An exciton in an anisotropic sheet

The reduced masses along x and y are 1 and 4/3. In effective atomic units H = ½p_x² + 0.375p_y² − 1/r. Enclose E, the lowest level with odd parity under x → −x and even parity under y → −y, in the 2D continuum.

Bounds are rounded outwards (lower ones down, upper ones up). Gaps and percentages come from the printed numbers.

Lowering every inverse mass to 0.75 leaves a Coulomb level with n = 3/2, so E ≥ −1/(2·0.75·1.5²) ≥ −0.2963. The kinetic energy contains 0.375(p_x² + p_y²) and 0.125p_x². Each can take part of the charge, as a Coulomb problem in 2 and 1 dimensions with n ≥ 3/2 and 1. Shares in the ratio 1.6875 : 0.25 give E ≥ −1/3.875 ≥ −0.2581. From above, the trial function r e^(−λr) with n, abs(m) = 3/2, 1 has ⟨H⟩ = 0.46875λ² − (2/3)λ, and λ = 0.71 gives E ≤ −0.2370.

To prove E ≥ ε, show that H − ε has no negative eigenvalue. For a share t of the kinetic energy, write H − ε = [t(p² + λ²)/2 − 1/r] + W. The bracket is diagonal in the Sturmians, which are Coulomb functions with the common exponent λ and ⟨1/r⟩ = 1. Its entries are tλn − 1, with n = radial nodes + |m| + ½, so only the first few are negative. W is a sum of squares ‖Xψ‖². Projecting each Xψ on a few Sturmians can only lower it, and leaves a finite matrix (Bazley–Fox).

Take t = 0.75, λ = 0.8 and ε = −0.2401, so that W = 0.125p_x² + 0.0001. Drop the last term, which is positive. Let c₁ to c₉ be ψ's coefficients on (n, abs(m)) = (3/2, 1), (5/2, 1), (7/2, 1), (7/2, 3), (9/2, 1), (9/2, 3), (11/2, 1), (11/2, 3), (11/2, 5). The bracket is nonnegative on all others, and on these it gives
  −0.1c₁² + 0.5c₂² + 1.1c₃² + 1.1c₄² + 1.7c₅² + 1.7c₆² + 2.3c₇² + 2.3c₈² + 2.3c₉².
Projected on n ≤ 9/2, the term in p_x² adds
  0.1114(c₁ + (25√3/78)c₂ − (7√6/312)c₃ − 0.4966c₄ − (3√10/104)c₅ − (3√70/104)c₆ − (√15/78)c₇ − (√70/78)c₈)²
  + 0.1442(c₂ + (9√2/20)c₃ + (√30/100)c₄ − (3√30/100)c₅ − 0.4347c₆ − (√5/25)c₇ − (√210/75)c₈)²
  + 0.1688(c₃ + (√15/45)c₄ + (7√15/45)c₅ + (√105/135)c₆ − (2√10/45)c₇ − 0.3036c₈)²
  + 0.1361(c₄ + (3√7/49)c₆ − (2√7/49)c₈ − (6√35/49)c₉)²
  + 0.1750(c₅ + (√7/21)c₆ + (√6/3)c₇ + (2√7/21)c₈)²
  + 0.07143(c₆ + (1/2)c₈ + (√5/10)c₉)²
  + 0.05000(c₇)²
  + 0.05000(c₈)²
  + 0.05000(c₉)².
The sum has the diagonal 0.0114, 0.679, 1.33, 1.27, 1.94, 1.81, 2.47, 2.40, 2.42. Eliminating c₉ down to c₁ gives the pivots 2.42, 2.40, 2.47, 1.81, 1.93, 1.26, 1.32, 0.668, 0.0031. With no negative pivots, E ≥ −0.2401.

Now every square is projected on n ≤ N + 1 and abs(m) ≤ max abs(m) + 1. The upper bound is Rayleigh–Ritz's on n ≤ N, with its own λ, and both are checked in interval arithmetic.
N | max abs(m) | functions | λ | t | lower | upper | gap/binding | seconds, given λ
3/2 | 1 | 1 | 0.8 | 0.74 | −0.2403 | −0.2369 | 0.014 | 0.02
5/2 | 2 | 2 | 0.8 | 0.74 | −0.23903 | −0.2370 | 0.0085 | 0.02
7/2 | 3 | 4 | 0.8 | 0.74 | −0.23854 | −0.238125 | 0.0017 | 0.02
11/2 | 5 | 9 | 0.8 | 0.74 | −0.238288 | −0.238186 | 4.3e-4 | 0.02
15/2 | 7 | 16 | 1.5 | 0.21 | −0.238216 | −0.2381921 | 1.0e-4 | 0.02
21/2 | 10 | 30 | 1.5 | 0.21 | −0.2382008 | −0.23819304 | 3.3e-5 | 0.02
29/2 | 11 | 54 | 2 | 0.11 | −0.2381944 | −0.23819328 | 4.7e-6 | 0.02
41/2 | 13 | 98 | 2.5 | 0.076 | −0.23819345 | −0.23819330 | 6.3e-7 | 0.03
The binding energy obeys 0.23819330 ≤ −E ≤ 0.23819345, and relative gaps use its lower end. The earlier lower bounds fall short of the best upper one by 24% (heaviest mass), 8.4% (split charge) and 0.80% (the worked projection).

At N = 21/2 and ε = −0.2382008, W = 0.395p_x² + 0.27p_y² + 0.0019508. Without the term in p_x², the bound is −0.74; without p_y², the bound is −0.307.

Keeping only the lowest angular momenta, at N = 21/2 and the same λ, with t searched afresh:
max abs(m) | its weight in ψ at N = 41/2 (uncertified) | lower | upper
1 | 0.9968 | −0.23908 | −0.2370
3 | 0.0031 | −0.238205 | −0.2381871
5 | 9.9e-6 | −0.2382008 | −0.23819302
7 | 3.3e-8 | −0.2382008 | −0.23819304

The best Ritz function's moments (uncertified), with the first trial's in brackets, are ⟨1/r⟩ ≈ 0.476 (0.473), ⟨x²⟩ ≈ 7.72 (7.44), ⟨y²⟩ ≈ 2.09 (2.48), ⟨p_x²⟩ ≈ 0.366 (0.378) and ⟨p_y²⟩ ≈ 0.148 (0.126).

Varying the mass along y:
mass along y | binding at least | at most
0.4 | 0.17208 | 0.17210
14/15 | 0.21839 | 0.21841
4/3 | 0.23819 | 0.23820
28/15 | 0.25673 | 0.25674

The sector's lowest level of H + gp_y² is concave in g, and its slope is the mean ⟨p_y²⟩. So the chords between lower bounds at ±g and E ≤ −0.23819330 enclose that mean.
g | lower at g | lower at −g | mean ≥ | ≤
0.1 | −0.22507216 | −0.25529373 | 0.131 | 0.172
0.01 | −0.23673487 | −0.23969054 | 0.1458 | 0.1498
0.001 | −0.23804589 | −0.23834139 | 0.14741 | 0.14809